Weighted clusters for the SU(4) Heisenberg model on a partly bond-decorated deltoidal trihexagonal lattice, J = (0.3, 1, 1)

SU(4) spins, each with four colours, sit on the infinite deltoidal trihexagonal lattice with an extra site on each bond of one kind. Its 2D cell has twelve sites (A, B1 to B3, C1, C2, D1 to D6), and B1(−1,1) is B1 shifted by (−1,1) cells. Each cell's 18 bonds form three symmetry classes:
class 1, J₁ = 0.3: A–B1, A–B1(−1,1), A–B2, A–B2(0,1), A–B3, A–B3(−1,0) (original bonds, making a connected net)
class 2, J₂ = 1: B1–D2, B1–D3, B2–D4, B2–D6, B3–D1, B3–D5 (making three-site paths)
class 3, J₃ = 1: C1–D1(0,−1), C1–D2, C1–D4, C2–D3, C2–D5, C2–D6(1,0) (making three-arm stars)
H = Σ J Pᵢⱼ counts each bond once. Pᵢⱼ swaps two sites' colours. Bound the ground-state energy per site, e.

Bounds are rounded outwards (lower ones down, upper ones up), and a tiny safety margin can shift even round values. Unless stated otherwise, gaps and percentages come from the printed numbers.

Let p₁, p₂, p₃ be the means of ⟨P⟩ over each class. Then e = 0.15 p₁ + 0.5 p₂ + 0.5 p₃. The contents of Young diagrams with at most four rows show p₂ ≥ −1 on a bond, p₃ ≥ −1 on a bond and 2p₁ + 2p₂ ≥ −3 on a four-arm star (B1, A, D2, D3, A(1,−1)). Multiplying by 0.35, 0.5 and 0.075 and summing gives e ≥ −1.0750.

Any state bounds e from above. These repeat a unit along the given cell vectors, perhaps with commuting or disjoint gates on top, so that interval arithmetic can evaluate them on the infinite lattice.
optimized unit | repeated by | e ≤
twelve unentangled spins | (1,0) (0,1) | 10⁻⁶
one 8-site and one 4-site cluster | (1,0) (0,1) | −0.6436
three 8-site clusters joined by six 2-site gates | (1,0) (1,−2) | −0.6968

For Anderson's cluster bound, spread one cell's total couplings, 1.8 for p₁, 6 for p₂ and 6 for p₃, over the matching terms in a cluster, to make an operator W. Averaged over its symmetry copies, ⟨W⟩ = 12e in the ground state, so e ≥ λ/12 for its lowest eigenvalue λ. The weights can be tuned, and other terms added with weights that cancel over equivalent places, since neither changes that average. These are four of 19 clusters tried with tuned weights, each the best trade-off of bound and simplicity in its size range, except II, picked as a weaker contrast:
I, B1 with its four neighbours and two further sites: B1, D2, D3, A, A(1,−1), C1, C2
II, D1 with its two neighbours and four further sites: D1, C1(0,1), B3, A, A(1,0), B3(1,0), B3(−1,0)
III, C1 with its three neighbours and five further sites: C1, D1(0,−1), B3(0,−1), D2, D4, B1, B2, A(0,−1), A(1,−1)
IV, C1 with its three neighbours and six further sites: C1, D1(0,−1), B3(0,−1), D5(0,−1), D2, D4, B1, B2, A(0,−1), A(1,−1)

The table has certified lower bounds on e, with the number of free weights in brackets. The gap is from a row's best bound to the best trial state's energy, relative to 0.9843, that state's depth below the infinite-temperature energy 0.2875.
cluster | sites | bonds by class | equal weights | tuned weights | added pair terms | added three-site terms | gap | seconds
I | 7 | 2+2+2 | −0.8988 | none free | none free | none free | 21% | 0.1
II | 7 | 4+1+1 | −1.0930 | −1.0751 (1) | none free | none free | 38% | 0.6
III | 9 | 4+3+3 | −0.8751 | −0.8676 (3) | −0.8645 (9) | not run | 17% | 0.9
IV | 10 | 4+4+3 | −0.8751 | −0.8506 (4) | −0.8296 (11) | not run | 13% | 7
On IV, tuned weights close 14% of the gap from −0.8751 and added pair terms 12%.

Number the sites of IV from 1 to 10. Each row's terms share its weight evenly.
for | terms | equal weight | mean in a ground state of that W | tuned weight
p₁ | 3–9, 3–10 | 0.9 | −0.474 | 1.7
p₁ | 7–10, 8–9 | 0.9 | −0.676 | 0.1
p₂ | 2–3 | 1.5 | −0.778 | 3.3
p₂ | 3–4 | 1.5 | −0.989 | 0.9
p₂ | 5–7, 6–8 | 3 | −0.829 | 1.8
p₃ | 1–2 | 2 | −0.651 | 2.9
p₃ | 1–5, 1–6 | 4 | −0.756 | 3.1
Equal weights let p₂ be −0.989 on 3–4 but −0.778 on the equivalent 2–3. Tuning gives these two terms the weights 0.90 and 3.3, and both means become −0.864 in a mixture of the tuned W's lowest states. For the Young diagrams [3,3,2,2], [4,2,2,2], [3,3,3,1], [4,3,2,1], [5,3,1,1], W's lowest levels are −10.2092, −10.1362, −9.9453, −9.8553, −9.5443, and no other sector goes below the least of them. With these rounded weights, interval Cholesky factorization proves W ≥ −10.2093, so e ≥ −0.8508. The table's −0.8506 comes from a separate certificate, with the weights tuned to seven decimals.

That optimum still tells apart operators that the lattice makes equivalent. Added terms equalize the sets (a), (b) and (c) in turn, each the best of up to four tried, using five of the seven further free weights.
set | added terms | mean just before its turn | weight
(a) | P on 2–9, 2–10 | −0.170 | 0.38
(a) | P on 4–9, 4–10 | −0.548 | −0.46
(a) | P on 5–10, 6–9 | 0.004 | 0.08
(b) | P on 2–5, 2–6 | −0.014 | 0.34
(b) | P on 5–6 | −0.459 | −0.34
(c) | P on 2–7, 2–8 | 0.424 | 0.2
(c) | P on 3–5, 3–6 | 0.312 | −0.01
(c) | P on 5–8, 6–7 | 0.135 | −0.19
The seven earlier weights are now 1.66, 0.14, 3.13, 1.79, 1.08, 2.64, 3.36. With this rounding, W ≥ −9.9571, so e ≥ −0.8298, a gain of 0.021. With unrounded weights, the three steps bring 42%, 44% and 14% of the gain. The table's −0.8296 comes from a separate certificate, with all eleven free weights tuned to seven decimals.

The best lower bound is the table's entry for IV with added pair terms, whose certificate isn't printed. So −0.8296 ≤ e ≤ −0.6968, which is 0.6968 to 0.8296 below the unentangled state's 0.
uncertified mean | optimum of cluster IV | best trial state | difference × coefficient in e
p₁ | −0.4516 | −0.0606 | 0.0587
p₂ | −0.8178 | −0.7865 | 0.0157
p₃ | −0.7058 | −0.5889 | 0.0585
The last column adds up to 0.1329, which differs from cluster IV's gap of 0.1328 owing to rounding.

Reusing cluster I, without added terms, at other values of J₃ gives these bounds, beside its uncertified means:
J₃ | e ≥ | p₁ | p₂ | p₃
0.25 | −0.5930 | −0.35 | −0.96 | −0.49
0.5 | −0.6775 | −0.19 | −0.90 | −0.80
0.75 | −0.7841 | −0.13 | −0.86 | −0.89
1.25 | −1.0172 | −0.09 | −0.81 | −0.96
1.5 | −1.1377 | −0.08 | −0.80 | −0.97
2 | −1.3819 | −0.07 | −0.78 | −0.98
Used as a trial state at another J₃, the original ground state has energy e + (0.5 p₃)(J₃ − 1), which can't be below that row's bound. Since e ≤ −0.6968, J₃ = 0.25 gives p₃ ≤ (−0.5930 + 0.6968)/(−0.375) ≤ −0.276.